Gap of a frustration-free condensate with 4 modes

N bosons with annihilators a, b, c, d have the Hamiltonian H/N, where H = B₁†B₁ + B₂†B₂ + B₃†B₃ + B₄†B₄ + B₅†B₅ + B₆†B₆ + B₇†B₇ and
B₁ = a² − bc
B₂ = ab − b²
B₃ = 2ab − bd
B₄ = 4ab − d²
B₅ = ac − c²
B₆ = 2bc − cd
B₇ = bd − cd
Bound the least nonzero level Δ as N → ∞.

All bounds are rounded outwards (lower ones down, upper ones up). The percentage width comes from the printed bounds.

H is a sum of positive terms hᵢⱼ, one for each pair of particles. On monomials in the creation operators it acts by differentiation, and is an integer matrix. Two particles: H = [[2,0,0,−1,0,0,0], [0,21,−2,0,−2,0,−8], [0,−1,2,0,0,0,0], [−2,0,0,5,0,−2,0], [0,−2,0,0,2,−1,0], [0,0,0,−2,−1,2,0], [0,−4,0,0,0,0,2]] on a²,ab,b²,bc,bd,cd,d²; H = [[1,−2], [−1,2]] on ac,c²; and H = 0 on any other pair. So a pair term has norm at most 22.826.

Upper bounds. A condensate φ on which every B vanishes has zero energy. Move one boson to an eigenvector of the weighted sum of ∇B∇Bᵀ/|φ|². That state is an eigenstate of H/N up to an error of order 1/√N, so each nonzero eigenvalue x is at least Δ. For example, by amplitudes a:b:c:d,
1:1:1:2 has [[26,13,−3,−18], [13,26,−3,−18], [−3,−3,6,0], [−18,−18,0,18]]/7, x(7x − 13)(7x² − 63x + 54) = 0, so Δ ≤ (63 − 3√273)/14 ≤ 0.9595.

Lower bounds. H² sums products of pair terms that coincide (≥ 0), share one particle (T) or are disjoint (R ≥ 0). If T + tR ≥ κH for n particles and some fixed t, averaging over the n-subsets of N particles gives T + tR(n − 3)/(N − 3) ≥ κH(N − 2)/(n − 2). For large N the left side is at most H², so Δ ≥ κ/(n − 2).

Lower bounds on Δ as n grows. Knabe's version uses only the n-particle gap ε and the pair term's norm, and the other columns are κ/(n − 2):
n | largest matrix | gap ε of H ≥ | Knabe (ε − 22.826)/(n − 2) | t = 0 | t = 1 | t = 100 | seconds
3 | 20 | 0.479 | none | fails (≈ −5.8) | fails (≈ −5.8) | fails (≈ −5.8) | 0.02
4 | 35 | 1.218 | none | fails (≈ −2.8) | fails (≈ −2.3) | 0.380 | 0.03
5 | 56 | 2.193 | none | fails (≈ −1.9) | fails (≈ −1.2) | 0.917 | 0.03
7 | 120 | 4.674 | none | fails (≈ −1.0) | fails (≈ −0.22) | 0.943 | 0.07
10 | 286 | 7.785 | none | fails (≈ −0.49) | 0.387 | 0.9508 | 0.3

So 0.9508 ≤ Δ ≤ 0.9595, a width of 0.91% of the upper bound. A worst state (uncertified) at n = 10, t = 100 has mean composition 13:13:21:53%, against 14.3:14.3:14.3:57.1% for the best condensate above.